The Hartree–Fock weight in [CH₂CHCHOH]⁺, from energy moments

C₃H₅O⁺ is the planar all-trans zigzag CH₂–CH–CH–OH, numbered 1 to 4 in that order. Its chain bonds lie in the yz plane at ±30° to +y, with the even atoms towards +z, and all its angles are 120°, with the zigzag continued by the H on O4. It has C1–C2 = 1.36, C2–C3 = 1.41, C3–O4 = 1.27, C–H = 1.09 and O–H = 0.97 Å. Ĥ is the Coulomb Hamiltonian of 4 π electrons (26 more are frozen) in 4 orbitals: π₁² π₂² of Hartree–Fock (RHF) in cc-pVDZ, and the 2 virtual π combinations closest to the STO-3G space. Its rounded integrals define a finite-basis problem, not the continuum one. Energies are in mEh, with totals counted from E(RHF) = −191.107 Eh. The Fock levels are π₁ −845 (74% on O4), π₂ −615 (52% on C2), π₃ −107 (48% on C3) and π₄ 122 (44% on C2). Percentages are uncertified weights of orbitals on atoms and, below, of vectors in excitations i → a of the RHF determinant (only the largest are listed).

ψ is the lowest of 20 ¹A′ states (in Cs), with energy E₀. Bound w = |⟨Φ|ψ⟩|², for the RHF determinant Φ, from its Lanczos coefficients a_k (diagonal) and b_k, which encode its energy moments, and a sharp floor under the second level. Bounds are rounded outwards. Widths are taken from the printed bounds; other table entries, intermediate steps and diagnostics use unrounded values.

As exceptions, (V/D)², the share of the variance and the share of the slack come from the printed numbers.

The second ¹A′ level (88% π₂ → π₃), rounded down, is β = 250. A verified Cholesky factorization of Ĥ − β plus a rank-one term proves that only ψ lies below it (this step needs the whole matrix, and is not timed below). So w is Φ's whole weight below 250. These are the heaviest excitations in ψ, each with the norm V and mean energy D of its part of ĤΦ, and the first-order weight (V/D)² (all uncertified):
excitation | coupling V | energy D | (V/D)² | weight in ψ
π₂² → π₃² | 79 | 635 | 0.015 | 0.012
π₂² → π₄² | 91 | 878 | 0.011 | 0.0080
π₂² → π₃ π₄ | 37 | 835 | 0.0020 | 0.0058
π₁² → π₃² | 73 | 1235 | 0.0035 | 0.0046
π₁² → π₃ π₄ | 57 | 1651 | 0.0012 | 0.0026

Their V² make up 93% of the variance, b₁² = 162.56². With a₁ = 0, Cantelli's inequality gives w ≥ 250²/(250² + 162.56²) ≈ 0.702. Next, a₂ = 976.66, so the Ritz values are 488.33 ∓ √(488.33² + 162.56²) = −26.35 and 1003.01. As E₀ is below the first, averaging (Ĥ − 1003.01)² in Φ gives w ≤ (162.56² + 1003.01²)/1029.36² ≈ 0.975 (Gauss). For the other side, the pivots of the Lanczos matrix minus β start from d₁ = −250, with d₂ = 976.66 − 250 + 162.56²/250 = 832.4. Closing the chain with a* = β + b₂²/d₂ = 250 + 326.94²/832.4 = 378.4 makes β an eigenvalue, with the levels −35.1, 250 and 1140.2 (Gauss–Radau) and the lowest eigenvector (1, −0.2158, 0.1706). No spectrum with these moments has less weight below β (Chebyshev–Markov–Stieltjes), so w ≥ 1/(1 + 0.2158² + 0.1706²) ≈ 0.929.

Repeating this for 8 steps (0.2 ms to find a_k and b_k), the lowest levels also enclose E₀ (Lehmann, Ritz). The last column uses the uncertified w = 0.96051:
k | a_k | b_k | d_k | a* | E₀ ≥ | E₀ ≤ | w ≥ | w ≤ | width/(1 − w)
1 | 0 | 163 | −250 | 144 | −105.7 | 0 | 0.702 | 1 | 7.5
2 | 977 | 327 | 832 | 378 | −35.1 | −26.3 | 0.929 | 0.975 | 1.2
3 | 1169 | 596 | 791 | 699 | −30.9 | −28.8 | 0.953 | 0.968 | 0.38
4 | 1300 | 543 | 601 | 740 | −30.13 | −29.63 | 0.9588 | 0.9633 | 0.11
5 | 1266 | 611 | 526 | 959 | −30.01 | −29.86 | 0.9599 | 0.9615 | 0.041
6 | 1713 | 619 | 754 | 759 | −29.967 | −29.932 | 0.96038 | 0.96086 | 0.012
7 | 1344 | 698 | 586 | 1081 | −29.959 | −29.948 | 0.96049 | 0.96066 | 0.0043
8 | 1384 | 451 | 303 | 923 | −29.9577 | −29.9555 | 0.960509 | 0.960548 | 0.00099

At k = 3, 50% of the slack is in the lower bound, whose spectrum puts 0.022 at 250. The true second level has 0.0055, and the heaviest excited levels have 0.0055 at 251 (88% π₂ → π₃), 0.0057 at 384 (43% π₁ → π₃) and 0.012 at 828 (43% π₂² → π₄²), uncertified. Lowering β to 110 or 26 would leave w ≥ 0.924 or 0.774. Knowing E₀ = −29.96 would give Eckart's w ≥ 250/279.96 ≈ 0.892, and Gordon's w ≤ 1/(1 + (29.96/162.56)²) ≈ 0.968, and then [0.9552, 0.9626] at k = 2, [0.9594, 0.9611] at k = 3 and [0.96027, 0.96065] at k = 4.

Varying C2–C3, with new orbitals each time:
C2–C3 | b₁ | a₂ | b₂ | β | w ≥ (Cantelli) | w at k = 2 | w later | heaviest excitation
1.20 Å | 156 | 1069 | 332 | 262 | 0.737 | [0.945, 0.980] | [0.9657, 0.9702] at k = 4 | 1.7% π₂² → π₃²
1.41 Å | 163 | 977 | 327 | 250 | 0.702 | [0.929, 0.975] | [0.9588, 0.9633] at k = 4 | 1.2% π₂² → π₃²
1.60 Å | 168 | 927 | 329 | 247 | 0.683 | [0.917, 0.971] | [0.9537, 0.9579] at k = 4 | 1.6% π₂² → π₄²
1.70 Å | 171 | 909 | 330 | 252 | 0.685 | [0.914, 0.969] | [0.9515, 0.9553] at k = 4 | 2.0% π₂² → π₄²

So w falls at each step up to 1.60 Å.